A sum of squares for two coupled anharmonic coordinates

(a) A particle in two dimensions has H = −∇² + V with V = 4x⁴ + y⁴/2 − 2xy² (ħ²/2m = 1). E₀ is its lowest energy. Enclose E₀ between a sum of squares and a Gaussian.
(b) As in (a), with V = 4x⁴ + y⁴ − 2xy².
(c) As in (a), with V = 4x⁴ + 2y⁴ − 2xy².

Bounds are rounded outwards (lower ones down, upper ones up). Gaps and percentages come from the rounded numbers as printed.

(a) For any real vector field W, H = ΣAᵢ†Aᵢ + U with Aᵢ = ∂ᵢ + Wᵢ and U = V + div W − |W|². So E₀ ≥ min U.

W = (x/2, y/2) has div W = 1 and |W|² = x²/4 + y²/4, so
  U = 4x⁴ + y⁴/2 − 2xy² − x²/4 − y²/4 + 1
    = 4(x² − y²/8 − 7/32)² + (7/16)(y² − 8x/7 − 23/28)² + (xy − y/2)² + (13/14)(x − 23/52)² + 69/208
and E₀ ≥ 69/208 > 0.33.

W = (x, y/2) has div W = 3/2 and |W|² = x² + y²/4, so
  U = 4x⁴ + y⁴/2 − 2xy² − x² − y²/4 + 3/2
    = 4(x² − y²/8 − 1/4)² + (7/16)(y² − 8x/7 − 6/7)² + (xy − y/2)² + (3/7)(x − 1)² + 1/2
and E₀ ≥ 1/2 = 0.5.

W = (5x/4 − 1/4, y/4) has div W = 3/2 and |W|² = 25x²/16 + y²/16 − 5x/8 + 1/16, so
  U = 4x⁴ + y⁴/2 − 2xy² − 25x²/16 − y²/16 + 5x/8 + 23/16
    = 4(x² − y²/8 − 37/128)² + (7/16)(y² − 8x/7 − 11/16)² + (xy − y/2)² + (5/28)(x − 7/40)² + 2281/2560
and E₀ ≥ 2281/2560 > 0.89.

W = (7x/4 − y²/2, y/2) has div W = 9/4 and |W|² = y⁴/4 − 7xy²/4 + 49x²/16 + y²/4, so
  U = 4x⁴ + y⁴/4 − xy²/4 − 49x²/16 − y²/4 + 9/4
    = 4(x² − y²/64 − 249/640)² + (255/1024)(y² − 64x/255 − 7/10)² + (1/8)(xy − y/2)² + (7/204)(x − 51/40)² + 3y²/160 + 9387/6400
and E₀ ≥ 9387/6400 > 1.46.

Upper bound. Let ψ² be Gaussian with variances (α, β) and mean (x₀, 0), so that its kinetic energy is 1/(4α) + 1/(4β). Here ⟨V⟩ = 4x₀⁴ + 24x₀²α + 12α² + 3β²/2 − 2x₀β. With α = 1/5, β = 2/5 and x₀ = 0, E₀ ≤ (5/4 + 5/8) + (12/25 + 6/25) = 519/200 < 2.60.

So 1.46 ≤ E₀ ≤ 2.60, a gap of 42% of the zero-point energy (2.69). Numerically (uncertified) E₀ ≈ 2.439. On the same scale the lower bounds 0.33, 0.50, 0.89 and 1.46 miss it by 78%, 72%, 58% and 36%, and the upper by 6.0%.

(b) W = (x, y) has div W = 2 and |W|² = x² + y², so
  U = 4x⁴ + y⁴ − 2xy² − x² − y² + 2
    = 4(x² − y²/16 − 1/4)² + (63/64)(y² − 32x/63 − 52/63)² + (1/2)(xy − y)² + (47/63)(x − 26/47)² + 40/47
and E₀ ≥ 40/47 > 0.85.

W = (3x/2, y/2) has div W = 2 and |W|² = 9x²/4 + y²/4, so
  U = 4x⁴ + y⁴ − 2xy² − 9x²/4 − y²/4 + 2
    = 4(x² − y²/8 − 9/32)² + (15/16)(y² − 49/60)² + (xy − y)² + 127/120
and E₀ ≥ 127/120 > 1.05.

W = (4x/3 − 1/6, 2y/3) has div W = 2 and |W|² = 16x²/9 + 4y²/9 − 4x/9 + 1/36, so
  U = 4x⁴ + y⁴ − 2xy² − 16x²/9 − 4y²/9 + 4x/9 + 71/36
    = 4(x² − y²/8 − 41/144)² + (15/16)(y² − 8x/15 − 47/90)² + (xy − y/2)² + (7/30)(x − 1/6)² + 449/324
and E₀ ≥ 449/324 > 1.38.

W = (7x/4 − y²/2, 3y/4) has div W = 5/2 and |W|² = y⁴/4 − 7xy²/4 + 49x²/16 + 9y²/16, so
  U = 4x⁴ + 3y⁴/4 − xy²/4 − 49x²/16 − 9y²/16 + 5/2
    = 4(x² − 53/128)² + (3/4)(y² − x/6 − 3/8)² + (11/48)(x − 9/44)² + 76557/45056
and E₀ ≥ 76557/45056 > 1.69.

Upper bound. Here ⟨V⟩ = 4x₀⁴ + 24x₀²α + 12α² + 3β² − 2x₀β. With α = 1/5, β = 2/5 and x₀ = 0, E₀ ≤ (5/4 + 5/8) + (12/25 + 12/25) = 567/200 < 2.84.

So 1.69 ≤ E₀ ≤ 2.84, a gap of 42% of the zero-point energy (2.76). Numerically (uncertified) E₀ ≈ 2.695. On the same scale the lower bounds 0.85, 1.05, 1.38 and 1.69 miss it by 67%, 60%, 48% and 36%, and the upper by 5.3%.

(c) W = (x, y) has div W = 2 and |W|² = x² + y², so
  U = 4x⁴ + 2y⁴ − 2xy² − x² − y² + 2
    = 4(x² − 1/4)² + 2(y² − x/2 − 1/4)² + (1/2)(x − 1/2)² + 3/2
and E₀ ≥ 3/2 = 1.5.

W = (4x/3 − 1/3, 4y/3) has div W = 8/3 and |W|² = 16x²/9 + 16y²/9 − 8x/9 + 1/9, so
  U = 4x⁴ + 2y⁴ − 2xy² − 16x²/9 − 16y²/9 + 8x/9 + 23/9
    = 4(x² − 11/36)² + 2(y² − x/2 − 4/9)² + x²/6 + 193/108
and E₀ ≥ 193/108 > 1.78.

W = (7x/4 − y²/2, 5y/4) has div W = 3 and |W|² = y⁴/4 − 7xy²/4 + 49x²/16 + 25y²/16, so
  U = 4x⁴ + 7y⁴/4 − xy²/4 − 49x²/16 − 25y²/16 + 3
    = 4(x² − y²/32 − 253/640)² + (447/256)(y² − 1503/2980)² + (1/4)(xy − y/2)² + x²/10 + 3y²/80 + 7192/3725
and E₀ ≥ 7192/3725 > 1.93.

Upper bound. Here ⟨V⟩ = 4x₀⁴ + 24x₀²α + 12α² + 6β² − 2x₀β. With α = 1/4, β = 1/4 and x₀ = 1/20, E₀ ≤ (1 + 1) + (30601/40000 + 3/8 − 1/40) < 3.12.

So 1.93 ≤ E₀ ≤ 3.12, a gap of 40% of the zero-point energy (3.01). Numerically (uncertified) E₀ ≈ 2.991. On the same scale the lower bounds 1.50, 1.78 and 1.93 miss it by 50%, 40% and 35%, and the upper by 4.3%.